Forces and potentials from energy bounds for ¹A₁′, ³E₁′ and ¹E₁′ in H₇⁵⁺ (pentagonal bipyramid, R = 1.25 bohr)

Two electrons move in the continuum around fixed nuclei: H(1) and H(2) are the poles of a pentagonal bipyramid with every edge R, and H(3), H(4), H(5), H(6) and H(7) go round its equator, where R = 1.25. In atomic units Ĥ = h₁ + h₂ + 1/r₁₂, with h = −∇²/2 − 1/r_H(1) − 1/r_H(2) − 1/r_H(3) − 1/r_H(4) − 1/r_H(5) − 1/r_H(6) − 1/r_H(7). Energies omit the nuclear repulsion, 15·1/1.25 + 1/1.314 + 5·1/2.023 ≈ 15.233. The point group is D5h, with H(1) at (0, 0, 0.66) and H(3) at (1.06, 0, 0) and the others placed by symmetry. In each of the sectors ¹A₁′ (totally symmetric), ³E₁′ (transforming like x) and ¹E₁′, the levels are E₀ ≤ E₁ ≤ …, with each multiplet counted once. What does an enclosure of E₀ prove about the exact state?

Bounds are rounded outwards (lower ones and ρ down, upper ones up), and the factor 2λ + 2c − s is rounded up. Relative widths come from the printed numbers.

Certified lower bounds on the levels of h include −5.612 (1a₁′), −4.077 (1e₁′), −2.865 (2a₁′) and −2.025 (2e₁′). Their sums bound the levels of Ĥ, as the repulsion is positive. Bazley's projection, 1/r₁₂ ≥ (Q r₁₂ Q)⁻¹ with Q spanned by the pairs of 19 orbitals, restores part of it:

sector | some low configurations without repulsion | Bazley's E₀ ≥ | Bazley's E₁ ≥
¹A₁′ | (1a₁′)² −11.224, 1a₁′ 2a₁′ −8.477, (1e₁′)² −8.154 | −10.317 | −7.847
³E₁′ | 1a₁′ 1e₁′ −9.689, 1a₁′ 2e₁′ −7.637, 1e₁′ 2a₁′ −6.942 | −9.064 | −7.472
¹E₁′ | 1a₁′ 1e₁′ −9.689, 1a₁′ 2e₁′ −7.637, 1e₁′ 2a₁′ −6.942 | −8.843 | −7.472

A normalized ψ of K correlated Gaussians has λ = ⟨Ĥ⟩ and r = (Ĥ − λ)ψ. Even with half its kinetic energy, h is certified to stay above −6.5. So with T the electrons' kinetic energy and any s > 0, Ĥ + c ≥ (T + s)/2 for c = 13 + s/2. Given ρ ≤ E₁ and μ ≥ ⟨r|(Ĥ + c)⁻¹|r⟩, the weighted Temple inequality bounds λ − E₀ by ε = μ(ρ + c)/(ρ − λ). Where Bazley's bound on E₀ is closer, ε is the distance to that. The part χ of ψ orthogonal to the exact state lies above ρ and has ⟨χ|Ĥ − E₀|χ⟩ ≤ ε, so ‖χ‖² ≤ b = ε/(ρ − λ) and ⟨χ|T|χ⟩ ≤ τ = 2ε + (2λ + 2c − s)b. By hydrogen's inequality ⟨χ|1/r|χ⟩ ≤ ‖χ‖‖∇χ‖, its 1/r₁₂ is at most √(bτ), and its Σ1/r over both electrons twice that. For an operator A ≥ 0, √⟨A⟩ obeys the triangle inequality, so the exact mean lies between the two values (√⟨ψ|A|ψ⟩ ± √⟨χ|A|χ⟩)², once the larger is divided by 1 − b. Each step is rounded outwards, with μ covering the rounding of λ, and each ± has one more unit in its last digit for the rounding of the root before it. Each Σ1/r is averaged over equivalent centres.

¹A₁′ has ρ = −7.847, s = 2 and c = 14. Some smaller bases give:

K | λ | μ | ε | b | τ | √(T in ψ) ± √τ | exact T
8 | −10.2668 | 0.00517 | 0.0132 | 0.00546 | 0.0563 | 1.540 ± 0.239 | [1.6, 3.2]
16 | −10.26841 | 0.00109 | 0.00277 | 0.00115 | 0.0119 | 1.541 ± 0.111 | [2.04, 2.74]
32 | −10.268766 | 0.000175 | 0.000445 | 0.000184 | 0.00190 | 1.5409 ± 0.0437 | [2.24, 2.52]

At K = 64 (94 s), λ = −10.2688228 and μ = 1.92×10⁻⁵. Rounding up, ε = 0.0000488, b = 0.0000488/2.4218228 = 2.02×10⁻⁵, τ = 2·0.0000488 + 5.47·2.02×10⁻⁵ = 0.000209 and √(bτ) = 6.50×10⁻⁵.

A | mean in ψ | its root ± √(bound in χ) | exact mean | relative width
T | 2.37439 | 1.5409 ± 0.0146 | [2.329, 2.420] | 3.8%
1/r₁₂ | 0.888456 | 0.94258 ± 0.00808 | [0.873, 0.904] | 3.5%
Σ1/r_H(1) | 2.27307 | 1.5077 ± 0.0116 | [2.238, 2.309] | 3.1%
Σ1/r_H(3) | 1.79711 | 1.3406 ± 0.0116 | [1.766, 1.829] | 3.5%

³E₁′ has ρ = −7.472, s = 2 and c = 14. Some smaller bases give:

K | λ | μ | ε | b | τ | √(T in ψ) ± √τ | exact T
8 | −9.0398 | 0.00923 | 0.0242 | 0.0155 | 0.172 | 1.742 ± 0.416 | [1.7, 4.8]
16 | −9.04291 | 0.00185 | 0.00769 | 0.00490 | 0.0542 | 1.742 ± 0.234 | [2.2, 4.0]
32 | −9.04349 | 0.000398 | 0.00166 | 0.00106 | 0.0118 | 1.742 ± 0.110 | [2.66, 3.44]

At K = 64 (88 s), λ = −9.043627 and μ = 4.11×10⁻⁵. Rounding up, ε = 0.000171, b = 0.000171/1.571627 = 0.000109, τ = 2·0.000171 + 7.92·0.000109 = 0.00121 and √(bτ) = 0.000364.

A | mean in ψ | its root ± √(bound in χ) | exact mean | relative width
T | 3.03531 | 1.7422 ± 0.0349 | [2.91, 3.16] | 8.2%
1/r₁₂ | 0.62580 | 0.7911 ± 0.0192 | [0.595, 0.657] | 9.9%
Σ1/r_H(1) | 1.93406 | 1.3907 ± 0.0271 | [1.85, 2.02] | 8.8%
Σ1/r_H(3) | 1.76733 | 1.3294 ± 0.0271 | [1.69, 1.85] | 9.1%

¹E₁′ has ρ = −7.472, s = 2 and c = 14. Some smaller bases give:

K | λ | μ | ε | b | τ | √(T in ψ) ± √τ | exact T
8 | −8.7655 | 0.0128 | 0.0646 | 0.0500 | 0.553 | 1.716 ± 0.745 | [0.9, 6.4]
16 | −8.7693 | 0.00309 | 0.0156 | 0.0121 | 0.134 | 1.717 ± 0.368 | [1.8, 4.5]
32 | −8.77043 | 0.000518 | 0.00261 | 0.00202 | 0.0224 | 1.717 ± 0.151 | [2.4, 3.5]

At K = 64 (83 s), λ = −8.770600 and μ = 9.35×10⁻⁵. Rounding up, ε = 0.000471, b = 0.000471/1.298600 = 0.000363, τ = 2·0.000471 + 8.46·0.000363 = 0.00402 and √(bτ) = 0.00121.

A | mean in ψ | its root ± √(bound in χ) | exact mean | relative width
T | 2.94804 | 1.7170 ± 0.0636 | [2.73, 3.18] | 15%
1/r₁₂ | 0.84646 | 0.9200 ± 0.0349 | [0.78, 0.92] | 17%
Σ1/r_H(1) | 1.94368 | 1.3942 ± 0.0493 | [1.80, 2.09] | 15%
Σ1/r_H(3) | 1.73555 | 1.3174 ± 0.0493 | [1.60, 1.87] | 16%

The total energy E is E₀ ∈ [λ − ε, λ] plus the centres' own [15.2329, 15.2330]. The virial theorem gives the force on a uniform stretch, −R dE/dR = E + ⟨T⟩:

state | E | E + ⟨T⟩ | dE/dR | the frame tends to
¹A₁′ | [4.9640, 4.9642] | [7.2930, 7.3842] | [−5.908, −5.834] | expand
³E₁′ | [6.1891, 6.1894] | [9.0991, 9.3494] | [−7.48, −7.27] | expand
¹E₁′ | [6.4618, 6.4624] | [9.1918, 9.6424] | [−7.72, −7.35] | expand

The exact means are ordered (with overlapping ones in braces) as follows.
T: ¹A₁′ < {¹E₁′, ³E₁′}
1/r₁₂: ³E₁′ < {¹E₁′, ¹A₁′}
Σ1/r_H(1): {¹E₁′, ³E₁′} < ¹A₁′
Σ1/r_H(3): {¹E₁′, ³E₁′, ¹A₁′}